Beyond T2 with three-electron density matrices: TlF, (8e, 7o)

The bond length is set to 2.09 Å. H is the Coulomb Hamiltonian of 8 electrons in the 7 natural orbitals of a ¹A₁ CASSCF/def2-TZVP (core potential on Tl) solution, with 11 inner orbitals (6 a₁, 1 a₂, 2 b₁, 2 b₂) kept full. This finite model is defined by its integrals in double precision, and its lower bounds say nothing about the continuum.

Orbitals (C2v labels; main atomic weights; outer means beyond the valence shells):
1 (a₁): F 2sσ
2 (b₁), 3 (b₂): F 2pπ
4 (a₁): σ on F; F 2p 86%, Tl 6p 10%
5 (a₁): partly outer F pσ
6 (b₁), 7 (b₂): outer F pπ

The determinant Φ with occupations |2222000⟩ lies at −271.0405 hartree. E is H's lowest singlet eigenvalue, in millihartree (mEh) from there, and −E will be called the correlation energy. How much of the gap that the two-electron conditions leave do the four three-electron conditions close, and which of them matter?

Energy bounds are rounded outwards (lower ones down, upper ones up). The gaps and percentages that follow come from the printed numbers, except the last sentence's shares, which are rounded to add up to 100%.

⟨H⟩ is linear in the one- and two-electron density matrices (the moments), so its minimum under conditions that every state obeys is a lower bound, here certified in interval arithmetic. The minimizing moments are called the optimum. With annihilators a, occupations n = a†a and their total N, ⟨B†B⟩ ≥ 0 for any linear combination B of monomials aa (D), a†a† (Q) or a†a (G). For aaa (T1) or a†aa (T2), the three-electron terms cancel in ⟨B†B + BB†⟩ ≥ 0. The moments are spin-invariant, and obey the sum rules ⟨X(N − 8)⟩ = ⟨XS_z⟩ = 0 for X = 1 or a†a.

Full CI (142 ¹A₁ functions) gives a state Ψ with the leading weights |2222000⟩ 0.969, |2121110⟩ 0.0062, |2211101⟩ 0.0062, |2112011⟩ 0.0059, |2220200⟩ 0.0043, |2022020⟩ 0.0034. Ψ proves E ≤ −109.6629 and is numerically exact, so a lower bound's gap to that is its own slack. With two-electron moments alone:
conditions | E ≥ | gap | gap over −E | seconds
DQG | −111.79 | 2.1271 | 1.9% | 0.1
DQG+T1 | −111.473 | 1.8101 | 1.7% | 0.2
DQG+T1+T2 | −109.914 | 0.2511 | 0.23% | 1.2

T1 and T2 each ask only that a sum of two squares be positive. With three-electron moments as further unknowns, each square can be held positive alone: ⟨B†B⟩ ≥ 0 for B of type aaa (D3) and a†a†a† (Q3), which add up to T1, and a†aa (E3) and a†a†a (F3), which add up to T2. The sum rules, now also with X = a†a†aa, tie the 56 electron triples to the 28 pairs. The unknowns grow from 209 to 2,027, and the new conditions are matrices of these sizes, by spatial symmetry.
operators | a₁ | a₂ | b₁ | b₂
D3, Q3, spin 1/2 | 32 | 24 | 28 | 28
D3, Q3, spin 3/2 | 7 | 12 | 8 | 8
E3, F3, spin 1/2 | 99 | 72 | 86 | 86
E3, F3, spin 3/2 | 39 | 36 | 36 | 36

Each line below adds some of them to DQG+T1+T2. An eigenvalue is the least value of a condition's mean square over B with coefficients of norm 1, and the last column has those below −10⁻⁵ of the conditions left out, at the optimum found. That optimum is uncertified. Its three-electron moments do not enter ⟨H⟩ and need not be unique, so one violated inequality can sometimes be mended at no cost, even where the whole condition cannot.
added | E ≥ | gap over −E | share of the DQG+T1+T2 gap closed | seconds | eigenvalues
D3 and Q3 | −109.914 | 0.23% | 0% | 11 | E3 −0.0013, F3 −0.0014
E3 | −109.6832 | 0.019% | 92% | 12 | Q3 −0.00009, F3 −0.00015
F3 | −109.6700 | 0.0065% | 97% | 14 | E3 −0.00002
E3 and F3 | −109.6686 | 0.0052% | 98% | 17 | –
all four | −109.6686 | 0.0052% | 98% | 15 | –

With D3 and Q3, the optimum violates F3, for example on orbitals 1 [F 2sσ] and 6, 7 [outer F pπ]. Take B₁ = a†₆↑a†₇↑a₁↓, B₂ = a†₁↑a†₆↑a₇↓ and B₃ = a†₁↑a†₇↑a₆↓.
rounded mean of | Ψ | optimum
B₁†B₁ = n₁↓(1−n₆↑)(1−n₇↑) = n₁↓ − n₁↓n₆↑ − n₁↓n₇↑ + n₁↓n₆↑n₇↑ | 0.981081 | 0.980896
B₂†B₂ = (1−n₁↑)(1−n₆↑)n₇↓ | 0.000081 | 0.000065
B₃†B₃ = (1−n₁↑)n₆↓(1−n₇↑) | 0.000081 | 0.000065
B₁†B₂ = (1−n₆↑)a†₁↑a†₁↓a₇↓a₇↑ | −0.008636 | −0.008718
B₁†B₃ = −(1−n₇↑)a†₁↑a†₁↓a₆↓a₆↑ | 0.008636 | 0.008718
B₂†B₃ = −(1−n₁↑)a†₇↑a†₇↓a₆↓a₆↑ | −0.000079 | −0.000026
For B = B₁ + 40B₂ − 40B₃, the last column gives ⟨B†B⟩ = 0.980896 + 1600×0.000065 + 1600×0.000065 − 80×0.008718 − 80×0.008718 + 3200×0.000026 = −0.122784, against 0.111321 in Ψ. T2 lets this pass, because the optimum's ⟨BB†⟩ is about 28, which makes up for it. Imposing this 3×3 block alone gains next to nothing.

The optima can be compared with Ψ. In this selection, n with no arrow counts both spins, and S is an orbital's spin.
rounded mean of | Ψ | all four | DQG+T1+T2 | DQG
n₁ | 1.999 | 1.999 | 1.999 | 1.999
n₂, n₃ | 1.980 | 1.980 | 1.980 | 1.979
n₄ | 1.978 | 1.978 | 1.978 | 1.977
n₅ | 0.023 | 0.023 | 0.023 | 0.024
n₆, n₇ | 0.020 | 0.020 | 0.020 | 0.021
a†₅↑a†₅↓a₄↓a₄↑ | −0.067 | −0.067 | −0.067 | −0.070
a†₆↑a†₆↓a₂↓a₂↑ | −0.059 | −0.059 | −0.059 | −0.061
a†₆↑a†₆↓a₁↓a₁↑ | −0.009 | −0.009 | −0.009 | −0.011
S₄·S₅ | −0.009 | −0.009 | −0.009 | −0.009
S₂·S₆ | −0.009 | −0.009 | −0.009 | −0.009

So −109.6686 ≤ E ≤ −109.6629. The three-electron conditions divide the gap by about 0.2511/0.0057 = 44, for 13 times the run time. What is left is the sum of the certificate's squares in Ψ. In the one found, before rounding, F3 holds 72%, E3 holds 26% and the others 2%.